Ground-state bootstrap of a pair of quartic oscillators

On the whole of ℝ², with ħ = 1, H = ½(p_x² + p_y²) + V and
  V = 0.5(x² + y²) + (x⁴ + y⁴) + 3xy − x².
Bound the ground energy E₀ on both sides.

Bounds, including derived ones, are rounded outwards (lower ones down, upper ones up). Widths, growth factors and percentages come from the printed numbers, and keep two significant digits.

Expanded, V = x⁴ + y⁴ − 0.5x² + 3xy + 0.5y². The ground state is invariant under (x, y) → (−x, −y). The partial derivatives of V are
  V_x = 4x³ − x + 3y
  V_y = 4y³ + 3x + y
Stationarity, ⟨[H, O]⟩ = 0, gives
  O = xp_x: ⟨p_x²⟩ = 4⟨x⁴⟩ − ⟨x²⟩ + 3⟨xy⟩
  O = yp_y: ⟨p_y²⟩ = 4⟨y⁴⟩ + 3⟨xy⟩ + ⟨y²⟩
  O = xp_y − yp_x: −4⟨x³y⟩ + 4⟨xy³⟩ + 3⟨x²⟩ + 2⟨xy⟩ − 3⟨y²⟩ = 0
So E₀ = ⟨ε⟩, with ε = 3x⁴ + 3y⁴ − x² + 6xy + y².

Every state has ⟨O†O⟩ ≥ 0, and the ground state also has ⟨O†[H, O]⟩ ≥ 0, as O cannot lower its energy. For O = ∂_x + W, with a polynomial W, these are ⟨P⟩ ≥ 0 and ⟨N⟩ ≥ 0, where
  P = xV_x + W² − W_x, N = ½V_xx − 2WV_x + 0.5|∇W|², and likewise in the other variables.

From below:
  O = ∂_x + 1.2x + y: P₁ = 4x⁴ + 0.44x² + 5.4xy + y² − 1.2
  O = ∂_y + x + 1.6y: P₂ = 4y⁴ + x² + 6.2xy + 3.56y² − 1.6
  ε − 0.5P₁ − 0.5P₂ = x⁴ + y⁴ − 1.72x² + 0.2xy − 1.28y² + 1.4
This equals 0.06 + Σ vᵀGv, where the positive pivots of G's Gaussian elimination show that it is a sum of squares:
  v = (y², x², 1), G = [1, 0, −0.7; 0, 1, −0.905; −0.7, −0.905, 1.34], pivots ≈ 1.0, 1.0, 0.031
  v = (y, x), G = [0.12, 0.1; 0.1, 0.09], pivots ≈ 0.12, 0.0067
Hence E₀ ≥ 0.06.

From above:
  O = ∂_x + 2.8x + 0.3y: N₃ = −22.4x⁴ − 2.4x³y + 11.6x² − 16.2xy − 1.8y² + 3.465
  O = ∂_y + 0.3x + 2.9y: N₄ = −2.4xy³ − 23.2y⁴ − 1.8x² − 18xy + 0.2y² + 4.75
  −ε − 0.15N₃ − 0.17N₄ = 0.36x⁴ + 0.36x³y + 0.408xy³ + 0.944y⁴ − 0.434x² − 0.51xy − 0.764y² − 1.32725
This equals −1.7 + vᵀGv:
  v = (y², xy, x², 1), G = [0.944, 0.204, −0.1, −0.382; 0.204, 0.2, 0.18, −0.255; −0.1, 0.18, 0.36, −0.217; −0.382, −0.255, −0.217, 0.37275], pivots ≈ 0.94, 0.16, 0.089, 0.014
Hence E₀ ≤ 1.7.

Give weight 1 to x and y and weight 2 to each momentum. Both conditions, for all O up to a total weight, and stationarity, for products of two such O, form a semidefinite program in the moments. Its least and greatest ⟨H⟩ bound E₀, and its duals are checked exactly. The width between the bounds is relative to the zero-point energy, E₀ − min V ≈ 2.24.

constraints | free moments | lower | upper | width | seconds
⟨V⟩ with position moments only | 8 | −1.1876 | none | — | 0.01
weight 2, without ⟨O†[H, O]⟩ ≥ 0 | 7 | 0.13 | none | — | 0.01
weight 2 (8 operators) | 7 | 0.13 | 1.56 | 0.64 | 0.03
weight 3 (16 operators) | 15 | 1.032 | 1.25 | 0.097 | 0.05
weight 4 (30 operators) | 24 | 1.05221 | 1.071 | 0.0084 | 0.2
weight 5 (50 operators) | 39 | 1.0525001 | 1.052572 | 3.2×10⁻⁵ | 0.5
weight 6 (80 operators) | 55 | 1.05250200 | 1.05250210 | 4.5×10⁻⁸ | 2

Trial states give E₀ ≤ 1.32 (Hartree product) and E₀ ≤ 1.05250203 (44 oscillator states a variable). The bootstrap's upper bound passes the first at weight 3.

With constraints left out at weight 5, each bound's distance from the opposite end of the best interval, [1.05250200, 1.05250203], grows by the factor in brackets:

restriction | lower | upper
momenta appear in no product | 1.024 (×15000) | 1.35 (×4200)
⟨O†O⟩ only without momenta | 1.05237 (×68) | 1.0554 (×41)
⟨O†[H, O]⟩ ≥ 0 only to weight 4, stationarity kept | 1.05221 (×150) | 1.071 (×260)
⟨O†O⟩ only to weight 4 | 1.052479 (×12) | 1.0549 (×34)
no O of weight 5 acts on x | 1.05231 (×99) | 1.064 (×160)

The same constraints bound other means. The further columns are uncertified.

mean of | certified at weight 5 | a loose optimum at weight 2, without ⟨O†[H, O]⟩ ≥ 0 | Hartree product state
x² | [0.45581, 0.45586] | 0.90 | 0.35
y² | [0.35924, 0.35928] | 0.69 | 0.27
xy | [−0.21485, −0.21481] | −0.58 | −0.029
x⁴ | [0.48794, 0.48801] | 0.82 | 0.32
p_x² | [0.85152, 0.85163] | 0.62 | 0.83

The variance of x is at least 0.455, so the dipole sum rule makes its polarizability at least 4 × 0.455² ≥ 0.828. A Gaussian with variances 0.31 and 0.25 gives E₀ ≤ 1.350, above the best upper bound by 13% of the zero-point energy. The harmonic approximation min V + ½Σω, with min V ≈ −1.187 and ω ≈ 2.47, 3.49, gives 1.793, which is provably too high.